Is there a gap in a qubit chain with the moves 0101 ↔ 1100 and 0111 ↔ 1011 ↔ 1101?

Each site of an infinite chain has the states |0⟩, |1⟩, and H = Σhᵢ, where hᵢ acts on 4 consecutive sites as P₁ + P₂ + (1/2)P₃, with orthogonal projectors on
P₁: |0101⟩ + |1100⟩
P₂: 3|0111⟩ − 2|1011⟩ + 2|1101⟩
P₃: the span of |0110⟩, |1000⟩, |1111⟩
Bound Δ, the infimum of the positive spectrum over all finite defects and domain walls between zero-energy states.

All bounds are rounded outwards (lower ones down, upper ones up). The percentage width comes from the printed bounds, as does the percentage after “at least”, which is rounded down.

The moves conserve the count N(1). Up to period 3, the repeating patterns on which no term acts are 0 and 001.

Upper bounds. H maps a finite defect in such patterns only to other shapes and positions of it, and any positive level among these is at least Δ. A search of hundreds of defects for low levels gave these examples:
- …000 11 000… and …000 101 000… form a closed class, which stays in place. On it 2H = [[3,1], [1,2]]. Here the lowest level is (5 − √5)/4 ≤ 0.6910.
- …000 1 000… cannot move. On it H = 1/2.
- …000 1 010010… and …000 1100 001001… form a closed class, which stays in place. On it 2H = [[1,1], [1,3]]. Here the lowest level is (2 − √2)/2 ≤ 0.292894.

On 5 sites, h₁+h₂ splits the strings on which it acts into connected classes. Those with the lowest nonzero levels are:
00101 01100 (and 1 more with this spectrum): [[1,1], [1,2]]/2, characteristic polynomial 4x² − 6x + 1, eigenvalues (3 − √5)/4, (3 + √5)/4
00110 (and 4 more with this spectrum): 1/2
00111 01011 01101 11001: [[18,−12,12,0], [−12,25,−8,17], [12,−8,25,0], [0,17,0,17]]/34, characteristic polynomial x(34x³ − 85x² + 60x − 11), eigenvalues 0, 0.286, 0.801, 1.41
01110 10110 11010: [[18,−12,12], [−12,25,−8], [12,−8,8]]/34, characteristic polynomial x(34x² − 51x + 13), eigenvalues 0, (51 − 7√17)/68, (51 + 7√17)/68
01111 10111 11011 11101: [[35,−12,12,0], [−12,26,−20,12], [12,−20,16,−8], [0,12,−8,8]]/34, characteristic polynomial x(578x³ − 1445x² + 803x − 36), eigenvalues 0, 0.0491, 0.743, 1.71

On 7 sites, h₁+h₂+h₃+h₄ has these lowest classes:
0000101 0001100 (and 2 more with this spectrum): [[1,1], [1,2]]/2, characteristic polynomial 4x² − 6x + 1, eigenvalues (3 − √5)/4, (3 + √5)/4
0000111 0001011 0001101 0011001: [[18,−12,12,0], [−12,25,−8,17], [12,−8,25,0], [0,17,0,34]]/34, characteristic polynomial (x − 1)(136x³ − 272x² + 104x − 9), eigenvalues 0.125, 0.348, 1, 1.53
the 23 strings connected to 0001111: eigenvalues 0.0353, 0.0633, 0.177, 0.213, …
0010101 0011100 0100101 0101100 0110001 0110100 1100100: [[34,17,0,0,17,0,0], [17,35,0,−12,0,12,0], [0,0,17,17,0,0,0], [0,−12,17,59,0,−8,17], [17,0,0,0,51,0,0], [0,12,0,−8,0,25,0], [0,0,0,17,0,0,17]]/34, characteristic polynomial (2x − 1)(4x² − 8x + 1)(136x⁴ − 612x³ + 886x² − 479x + 78), eigenvalues (2 − √3)/2, 0.287, 1/2, 0.709, …
the 11 strings connected to 0011110: eigenvalues 0.149, 0.185, 0.299, 0.455, …
the 16 strings connected to 0011111: eigenvalues 0.0993, 0.216, 0.263, 0.371, …

Lower bounds. Let εₘ be the least nonzero level of m consecutive terms with open ends. Terms more than 3 apart commute, so their products are ≥ 0, and ‖h‖ ≤ 1. Squaring the block and adding its translates, as Knabe did, then gives Δ ≥ (mεₘ − 3²)/(m − 3), which no length below makes positive. More flexibly, a semidefinite program makes Σᵢⱼhᵢhⱼ/(m − |i − j|) − γΣhᵢ/m + Y⊗1 − 1⊗Y ≥ 0 on the block, where Y acts on the excited states of m − 1 terms, within each class of strings that they connect. Over all translates Y cancels and only distant products are missing, so H² ≥ γH and Δ ≥ γ.
m | largest matrix | εₘ ≥ | in the class of | unknowns in Y | γ | seconds
4 | 23 | 0.0352 | 0001111 | 145 | fails (≈ −0.070) | 0.06
5 | 40 | 0.0580 | 00011111 | 624 | 0.235 | 0.4
6 | 84 | 0.0686 | 000001111 | 2382 | 0.292893 | 2
7 | 153 | 0.0697 | 0000011111 | – | not run | 0.08
8 | 314 | 0.0717 | 00000111111 | – | not run | 0.2

What mattered at m = 5. Each version of that inequality is limited by a worst block state (uncertified), whose products at distance 0, 1, … add up to about the best γ, in units of its energy. With Y = 0 it has 18, 31, 24, 7, 20% of its energy on successive terms, whereas Y forces equal shares.
version | % of its energy in the leading parts of h | products by distance | γ
Y = 0 | P₁: 39, P₂: 37, P₃: 24 | 0.878, −0.395, −0.227, −0.676, 0.010 | none
no products beyond distance 3 | P₃: 44, P₁: 34, P₂: 22 | 0.7807, −0.2070, −0.2190, −0.3133 | 0.0414
full | P₃: 45, P₁: 30, P₂: 25 | 0.776, −0.243, −0.178, −0.233, 0.114 | 0.235

So 0.292893 ≤ Δ ≤ 0.292894, a width of under 0.001% of the upper bound. The level ε₈ ≤ 0.0718, with 31, 7, 45, 1, 11, 4, <1, 1% of its energy on successive terms, lies at least 75% below Δ: the ends put it inside the bulk gap.